Band minimum with Rashba spin–orbit coupling, in a centred rectangular lattice with plane group c2mm

A spin-½ particle in the infinite plane has H = p² + 0.3 p₁σy − 0.3 p₂σx + V, where p₁ and p₂ are the components of −i∇ along ∇x and across it (on the side of ∇y), and

V = 1.5 C₁ + 0.8 C₂
C₁ = cos x cos y
C₂ = cos 2x cos 2y

The coordinates are the phases bᵢ·r of the conventional cell's reciprocal basis, so ∇² = ∂x² + 2∂y², with energies in units of ħ²b₁²/2m. Reciprocal vectors G = (h, j) have integer entries with h + j even, and |G|² = h² + 2j². Bound its least energy E₁ over all Bloch vectors.

Bounds are rounded outwards (lower ones down, upper ones up), and squared distances are rounded up. Percentages come from the printed numbers.

Term by term V ≥ −(1.5×1 + 0.8×1) = −2.3, and subdividing the cell proves V ≥ v = −1.16. First bound E₀, the least energy of p² + V, whose eigenfunction is positive and so fully symmetric.

function | t = p² | mean square
f₁ = 1 | 0 | 1
f₂ = cos x cos y | 3 | 1/4
f₃ = cos 2x | 4 | 1/2
f₄ = cos 2y | 8 | 1/2
f₅ = cos 3x cos y | 11 | 1/4
f₆ = cos 2x cos 2y | 12 | 1/4
f₇ = cos x cos 3y | 19 | 1/4
f₈ = cos 3x cos 3y | 27 | 1/4

C₁f₁ = f₂
C₂f₁ = f₆
Vf₁ = 1.5 f₂ + 0.8 f₆
C₁f₂ = (1/4) f₁ + (1/4) f₃ + (1/4) f₄ + (1/4) f₆
C₂f₂ = (1/4) f₂ + (1/4) f₅ + (1/4) f₇ + (1/4) f₈
Vf₂ = 0.375 f₁ + 0.2 f₂ + 0.375 f₃ + 0.375 f₄ + 0.2 f₅ + 0.375 f₆ + 0.2 f₇ + 0.2 f₈

Orthogonal to f₁ and f₂, p² + V ≥ t + v ≥ 4 − 1.16 = 2.84. So E = −0.183 is a lower bound if the Schur complement of p² + V − E on f₁ and f₂ is nonnegative. Each other function lowers that by at most the product of its couplings over t + v − E, which leaves [[a, b], [b, c]], with
a = 0.183 − 0.16/11.023 ≥ 0.1684
c = 0.84575 − 0.0703125/3.023 − 0.0703125/7.023 − 0.01/10.023 − (9/256)/11.023 − 0.01/18.023 − 0.01/26.023 ≥ 0.8073
|b| = |0.375 − 0.075/11.023| ≤ 0.3682
As a > 0 and ac ≥ b², E₀ ≥ −0.183. From above, f₁ + u f₂ has energy (0.75 u + 0.8 u²)/(1 + 0.25 u²), and u = −0.45 gives E₀ ≤ −0.167. More functions give −0.17980 ≤ E₀ ≤ −0.17979.

Without V the least energy is min [p² − 0.3 |p|] = −0.0225, so E₁ ≥ −1.1825. Multiplying the minimizing spinor plane wave by that eigenfunction gives E₁ ≤ E₀ − 0.0225 ≤ −0.2022. Completing squares, H = (p₁ + 0.15σy)² + (p₂ − 0.15σx)² − 0.045 + V. A gauge field, even a matrix one, can't bring the kinetic energy below that of the spinor's modulus, so this diamagnetic inequality gives E₁ ≥ E₀ − 0.045 ≥ −0.2248. Or give a share s of p² to the spin terms and the rest to V, and add the two parts' least energies. These rows include the best of s = 0.1, 0.2, …, 0.9:

s | spin part ≥ | lattice part ≥ | E₁ ≥
0.1 | −0.2250 | −0.1971 | −0.4221
0.3 | −0.0750 | −0.2433 | −0.3183
0.5 | −0.0450 | −0.3158 | −0.3608

V's symmetries, with the spin turned to match, and time reversal leave 1/4 of the zone, a quadrilateral with corners Γ = (0, 0), (1, 0), (1, 1/4) and (0, 3/4). Keep 86 spinor waves, and use H ≥ p² − 0.3 |p| − 1.16 on the rest, with |p| ≥ |G| − max |k|, in a Schur complement at energy 1.2, to get a lower matrix. Cut the domain into cells, and let μ be the lower matrix's least eigenvalue at k, which is at most the lowest band there. For any point c, μ − |k − c|² is concave in k, so its least value at the corners bounds the whole cell. With rounded entries, eight triangles give E₁ ≥ −0.2314:

corners | μ there | c | squared distance to c | least difference
Γ, (1/4, 1/4), (0, 3/8) | −0.1847, −0.1346, −0.0834 | (0.03, 0.12) | 0.0297, 0.0822, 0.1310 | −0.2168
Γ, (1/2, 1/8), (1/4, 1/4) | −0.1847, −0.0751, −0.1346 | (0.14, 0.07) | 0.0294, 0.1357, 0.0769 | −0.2141
Γ, (1, 0), (1/2, 1/8) | −0.1847, 0.4086, −0.0751 | (0.2, 0) | 0.0400, 0.6400, 0.1213 | −0.2314
(0, 3/8), (1/2, 1/2), (0, 3/4) | −0.0834, 0.1825, 0.3333 | (0.01, 0.38) | 0.0002, 0.2689, 0.2739 | −0.0864
(1/4, 1/4), (1/2, 1/8), (1/2, 1/2) | −0.1346, −0.0751, 0.1825 | (0.3, 0.23) | 0.0033, 0.0621, 0.1858 | −0.1379
(1/4, 1/4), (1/2, 1/2), (0, 3/8) | −0.1346, 0.1825, −0.0834 | (0.19, 0.28) | 0.0054, 0.1929, 0.0542 | −0.1400
(1/2, 1/8), (1, 0), (1, 1/4) | −0.0751, 0.4086, 0.3333 | (1/2, 1/8) | 0, 0.2813, 0.2813 | −0.0751
(1/2, 1/8), (1, 1/4), (1/2, 1/2) | −0.0751, 0.3333, 0.1825 | (0.5, 0.14) | 0.0005, 0.2742, 0.2592 | −0.0767

Ritz's value at about (0.150, 0), found by the bisection below, gives E₁ ≤ −0.205396. The slack is the distance to the best upper bound, as a share of E₀ − E₁ ≈ 0.0256. Now bisect the worst cell repeatedly, each half keeping its parent's bound if that is better. Here the corner values and distances aren't rounded.

method | E₁ ≥ | slack | time
diamagnetic | −0.2248 | 76% | –
sharing, s = 0.3 | −0.3183 | 441% | –
two triangles | −0.3075 | 399% | 13 ms
eight triangles | −0.2260 | 80% | 77 ms
30 triangles | −0.20587 | 1.9% | 0.3 s
120 triangles | −0.205398 | 0.0078% | 1.3 s

So −0.205398 ≤ E₁ ≤ −0.205396. At Γ the band is at least −0.1847, so the minimum isn't there. The spin terms gain between 1.13 and 1.14 times what they do without V. At other couplings:

spin–orbit terms times | E₀ − E₁ | without V | a near-best k
0.5 | [0.0063, 0.0064] | 0.0056 | (0.08, 0)
1 | [0.0255, 0.0257] | 0.0225 | (0.15, 0)
1.5 | [0.0577, 0.0578] | 0.0506 | (0.23, 0)